A lower bound from overlapping impurity models for a nine-site piece of the triangular lattice in the Hubbard model

The sites, with one orbital each, lie on a triangular grid:

 1       2       3
   4   5   6   7   8
         9

The 11 nearest-neighbour bonds are 4–5–6–7–8, 1–4, 2–5, 2–6, 3–7, 3–8, 5–9 and 6–9. The Hamiltonian is H = −t Σ hᵢⱼ + Σ εᵢnᵢ + U Σ nᵢ↑nᵢ↓, where hᵢⱼ = Σσ (c†ᵢσ cⱼσ + h.c.) hops along a bond. Here t = 1 and U = 4, so energies are in units of t. The site energy εᵢ is 2 on site 1, and 0 elsewhere.

We bound E₀, the lowest energy of this finite lattice model with nine electrons, by writing H as small impurity models plus free electrons.

Bounds are rounded outwards (lower ones down, upper ones up). Gaps and their percentages come from the printed numbers.

The one-electron levels are −2.865, −1.968, −0.635, 0, 0.542, 1, 1.514, 1.893 and 2.519, so nine free electrons leave an open shell, with one in the orbital at 0.542. The best determinant found gives −2.338 and a Lanczos vector of spin 1/2 over 15,876 determinants gives E₀ ≤ −3.314. The difference, 0.976, serves as the correlation energy.

Let P be the spin-summed density matrix of free electrons at a temperature τ. For τ = 1, the best of seven tried for single sites, the chemical potential is 0.35 and the occupations, each rounded from its full value, are 1.92, 1.82, 1.46, 1.17, 0.91, 0.69, 0.48, 0.35 and 0.21. In P, site i is tied to just one other orbital, its bath fᵢ ∝ Σ Pᵢⱼcⱼ over j ≠ i. Since 4n↑n↓ = 2(n − 1)² + 2(n − 1), we take from H, for each site, the two-orbital piece 2(nᵢ − 1)² − vΣσ(c†ᵢσfᵢσ + h.c.) + a(nᵢ − 1) + b(Σσ f†ᵢσfᵢσ − 1), with fᵢ normalized. What remains has no interaction, and the lowest energies of all the parts add up to a lower bound, although the fᵢ overlap. A piece's lowest energy is taken over all electron numbers. Below, fᵢ is row i of 100P, rounded and without its smallest entries, for the first of the equivalent sites; v, a and b are tuned; and the slack is the piece's mean in the symmetry-averaged trial state less its bound.

sites | fᵢ ∝ | v | a | b | energy ≥ | slack
1 | 38c₄ + 3c₅ − 2c₂ − 2c₆ − 2c₉ | 0.46 | 1.27 | 0.04 | −0.4591 | 0.062
2, 9 | 34c₅ + 34c₆ − 8c₉ − 4c₄ − 3c₇ − 2c₁ − 2c₃ − 2c₈ | 0.41 | −0.55 | −0.2 | −0.2994 | 0.200
3, 8 | 38c₈ + 36c₇ − 3c₆ − 2c₂ − 2c₉ | 0.57 | −0.33 | −0.37 | −0.5185 | 0.094
4 | 38c₁ + 37c₅ − 6c₆ − 4c₂ − 4c₉ | 0.68 | −0.56 | 0.15 | −0.7275 | 0.111
5 | 37c₄ + 34c₂ + 34c₉ + 30c₆ − 5c₇ + 3c₁ | 0.8 | −0.57 | −0.6 | −0.8869 | 0.138
6 | 35c₇ + 34c₂ + 34c₉ + 30c₅ − 6c₄ − 3c₃ − 3c₈ − 2c₁ | 0.8 | −0.51 | −0.62 | −0.8891 | 0.114
7 | 36c₃ + 36c₈ + 35c₆ − 5c₅ − 3c₂ − 3c₉ | 0.59 | −0.36 | −0.39 | −0.5491 | 0.137

The 9 pieces add up to at least −5.1475. H's one-body matrix less theirs has eigenvalues e = 0.365, 0.593, 0.685, 0.688, 0.689, 0.691, 0.699, 1.143 and 1.498, and the remainder is Σ e(n − 1) over those orbitals, plus Σεᵢ + (U/2)(9 − 9) = 2. With 9 electrons Σ e(n − 1) is at least −1.700, so E₀ ≥ 2 − 1.7 − 5.1475 = −4.8475. The 9 pieces' slacks add up to 1.150, which is 75% of the 1.5335 between this and the upper bound.

With P unrounded, τ sets how far the baths reach. A piece can also be a bond with its baths (orthogonalized to it and each other), any one-body terms and tuned shares of U. Each bound is found and verified in about 0.3 s for sites and 1.6 s for bonds, and gaps are shares of the correlation energy.

τ | neighbours' share of Σ Pᵢⱼ², i ≠ j | E₀ ≥ from 9 sites | gap | E₀ ≥ from 11 bonds | gap
0.1 | 85% | −5.146 | 188% | −3.961 | 66%
0.2 | 86% | −5.052 | 178% | −3.952 | 65%
0.3 | 89% | −4.960 | 169% | −3.932 | 63%
0.5 | 93% | −4.912 | 164% | −3.898 | 60%
0.7 | 96% | −4.878 | 160% | −3.879 | 58%
1 | 98% | −4.837 | 156% | −3.884 | 58%
2 | 99.8% | −4.845 | 157% | −3.938 | 64%

At τ = 0.7, the 14 connected triples with their baths (up to six orbitals, 43 s) give E₀ ≥ −3.515, a gap of 21%. Without baths, the bounds and gaps are −8.931 (576%) for sites, −7.363 (415%) for bonds, −4.873 (160%) for triples and −4.040 (74%) for connected sets of four. At best, −3.515 ≤ E₀ ≤ −3.314. At other U, the best of those temperatures give:

U | best determinant | E₀ ≤ | τ | E₀ ≥ from sites | gap | τ | E₀ ≥ from bonds | gap
0.5 | −9.1304 | −9.1563 | 1 | −9.3909 | 906% | 0.1 | −9.1886 | 125%
1 | −7.887 | −7.996 | 1 | −8.449 | 416% | 0.1 | −8.092 | 88%
2 | −5.459 | −5.936 | 2 | −6.898 | 202% | 0.1 | −6.280 | 72%
8 | −0.237 | −1.006 | 2 | −2.597 | 207% | 2 | −1.484 | 62%